Anticommuting sets for the transverse-field Ising model on an infinite decorated chain of three sites per cell

Each site has a spin ½ with Pauli matrices X, Y, Z, and a string is a product of these. H is the sum of h over all shifts of the site numbers by multiples of 3. Enclose the ground-state energy per cell, e₀, for
  (a) h = −Z₁Z₂ − Z₁Z₄ − Z₂Z₃ − Z₂Z₄ − 2Z₃Z₆ − X₁ − X₂ − X₃
  (b) h = Z₁Z₂ + Z₁Z₄ + Z₂Z₃ + Z₂Z₄ + Z₃Z₆ − 5X₁ − 5X₂ − 4X₃
  (c) h = −Z₁Z₂ − Z₁Z₄ − Z₂Z₃ − Z₂Z₄ − Z₃Z₆ − X₁ − X₂ − X₃

Bounds are rounded outwards (lower ones down, upper ones up). Percentages come from the rounded numbers as printed.

(a) Giving each term its own lowest eigenvalue, e₀ ≥ −9. After averaging the state over shifts, a string and its shifts have the same mean. These terms anticommute:
  Z₁Z₂ with X₁, X₂
  Z₁Z₄ with X₁, X₄
  Z₂Z₃ with X₂, X₃
  Z₂Z₄ with X₂, X₄
  Z₃Z₆ with X₃, X₆
A sum Σ aP of mutually anticommuting strings squares to Σ a², so it is at least −√(Σ a²). Splitting the terms into such groups,
  −X₁ − Z₁Z₂ ≥ −√(1 + 1) = −√2
  −X₂ − Z₂Z₃ ≥ −√(1 + 1) = −√2
  −X₃ − 2Z₃Z₆ ≥ −√(1 + 4) = −√5
  −Z₁Z₄ − Z₂Z₄ ≥ −2 (term by term)
and e₀ ≥ −2 − 2√2 − √5 ≥ −7.0645.

Putting a = ⟨P⟩ gives Σ⟨P⟩² ≤ 1 on any such set. These inequalities can be added with weights, even where the sets overlap. The weighted sets
  1 × {Z₁Z₂, X₁}
  1 × {Z₂Z₃, X₂}
  1 × {Z₁Z₄, X₁}
  1 × {Z₂Z₄, X₂}
  2 × {Z₃Z₆, X₃}
add up to ⟨Z₁Z₂⟩² + ⟨Z₁Z₄⟩² + ⟨Z₂Z₃⟩² + ⟨Z₂Z₄⟩² + 2⟨Z₃Z₆⟩² + 2⟨X₁⟩² + 2⟨X₂⟩² + 2⟨X₃⟩² ≤ 6. By Cauchy–Schwarz, with each squared coupling divided by its coefficient in that sum,
  ⟨h⟩² ≤ 6·(1 + 1 + 1 + 1 + 4/2 + 1/2 + 1/2 + 1/2) = 45,
so e₀ ≥ −3√5 ≥ −6.7083.

For an upper bound, take the state (unnormalized, with Z = 1 on ↑), repeated every three sites:
  |↑↓↓⟩ + |↓↑↓⟩ + |↓↓↑⟩ + 7|↓↓↓⟩ on sites 2, 3 and 4, with ⟨X₂⟩ = ⟨X₃⟩ = ⟨X₄⟩ = 7/26, ⟨Z₂⟩ = ⟨Z₃⟩ = ⟨Z₄⟩ = −25/26, ⟨Z₂Z₃⟩ = ⟨Z₂Z₄⟩ = 12/13
A term's mean is the product of its parts' means in the blocks. This gives ⟨h⟩ = −(−25/26)·(−25/26) − (−25/26)·(−25/26) − 12/13 − 12/13 − 2·(−25/26)·(−25/26) − 7/26 − 7/26 − 7/26 = −2147/338 ≤ −6.3520.

Hence −6.7083 ≤ e₀ ≤ −6.3520, a gap of 5.6% of the trial energy's depth below the spectrum's mean (at 0). A ring of 12 sites gives −6.393 (uncertified).

(b) Term by term, e₀ ≥ −19. Grouping the terms,
  −5X₁ + Z₁Z₂ ≥ −√(25 + 1) = −√26
  −5X₂ + Z₂Z₃ ≥ −√(25 + 1) = −√26
  −4X₃ + Z₃Z₆ ≥ −√(16 + 1) = −√17
  Z₁Z₄ + Z₂Z₄ ≥ −2 (term by term)
and e₀ ≥ −2 − √17 − 2√26 ≥ −16.3212.

The weighted sets
  3 × {Z₁Z₂, X₁}
  1 × {Z₁Z₂, X₂}
  2 × {Z₂Z₃, X₂}
  2 × {Z₂Z₃, X₃}
  4 × {Z₁Z₄, X₁}
  4 × {Z₂Z₄, X₂}
  4 × {Z₃Z₆, X₃}
add up to 4⟨Z₁Z₂⟩² + 4⟨Z₁Z₄⟩² + 4⟨Z₂Z₃⟩² + 4⟨Z₂Z₄⟩² + 4⟨Z₃Z₆⟩² + 7⟨X₁⟩² + 7⟨X₂⟩² + 6⟨X₃⟩² ≤ 20. By Cauchy–Schwarz,
  ⟨h⟩² ≤ 20·(1/4 + 1/4 + 1/4 + 1/4 + 1/4 + 25/7 + 25/7 + 16/6) = 4645/21,
so e₀ ≥ −14.8725.

For an upper bound, take these blocks side by side, repeated every three sites:
  |↑⟩ + |↓⟩ on site 1, with ⟨X₁⟩ = 1, ⟨Z₁⟩ = 0
  6|↑↑⟩ + 7|↑↓⟩ + 7|↓↑⟩ + 6|↓↓⟩ on sites 2 and 3, with ⟨X₂⟩ = ⟨X₃⟩ = 84/85, ⟨Z₂⟩ = ⟨Z₃⟩ = 0, ⟨Z₂Z₃⟩ = −13/85
This gives ⟨h⟩ = −13/85 − 5 − 5·(84/85) − 4·(84/85) = −1194/85 ≤ −14.0470.

Hence −14.8725 ≤ e₀ ≤ −14.0470, a gap of 5.9% of the trial energy's depth below the spectrum's mean (at 0). A ring of 12 sites gives −14.257.

(c) Term by term, e₀ ≥ −8. Grouping the terms,
  −X₁ − Z₁Z₂ ≥ −√(1 + 1) = −√2
  −X₂ − Z₂Z₃ ≥ −√(1 + 1) = −√2
  −X₃ − Z₃Z₆ ≥ −√(1 + 1) = −√2
  −Z₁Z₄ − Z₂Z₄ ≥ −2 (term by term)
and e₀ ≥ −2 − 3√2 ≥ −6.2427.

The weighted sets
  2 × {Z₁Z₂, X₁}
  1 × {Z₁Z₂, X₂}
  1 × {Z₂Z₃, X₂}
  2 × {Z₂Z₃, X₃}
  3 × {Z₁Z₄, X₁}
  3 × {Z₂Z₄, X₂}
  3 × {Z₃Z₆, X₃}
add up to 3⟨Z₁Z₂⟩² + 3⟨Z₁Z₄⟩² + 3⟨Z₂Z₃⟩² + 3⟨Z₂Z₄⟩² + 3⟨Z₃Z₆⟩² + 5⟨X₁⟩² + 5⟨X₂⟩² + 5⟨X₃⟩² ≤ 15. By Cauchy–Schwarz,
  ⟨h⟩² ≤ 15·(1/3 + 1/3 + 1/3 + 1/3 + 1/3 + 1/5 + 1/5 + 1/5) = 34,
so e₀ ≥ −√34 ≥ −5.8310.

For an upper bound, take these blocks side by side, repeated every three sites:
  |↑⟩ + 7|↓⟩ on site 1, with ⟨X₁⟩ = 7/25, ⟨Z₁⟩ = −24/25
  |↑⟩ + 6|↓⟩ on site 2, with ⟨X₂⟩ = 12/37, ⟨Z₂⟩ = −35/37
  |↑⟩ + 6|↓⟩ on site 3, with ⟨X₃⟩ = 12/37, ⟨Z₃⟩ = −35/37
This gives ⟨h⟩ = −(−24/25)·(−35/37) − (−24/25)·(−24/25) − (−35/37)·(−35/37) − (−35/37)·(−24/25) − (−35/37)·(−35/37) − 7/25 − 12/37 − 12/37 ≤ −5.4560.

Hence −5.8310 ≤ e₀ ≤ −5.4560, a gap of 6.9% of the trial energy's depth below the spectrum's mean (at 0). A ring of 12 sites gives −5.463.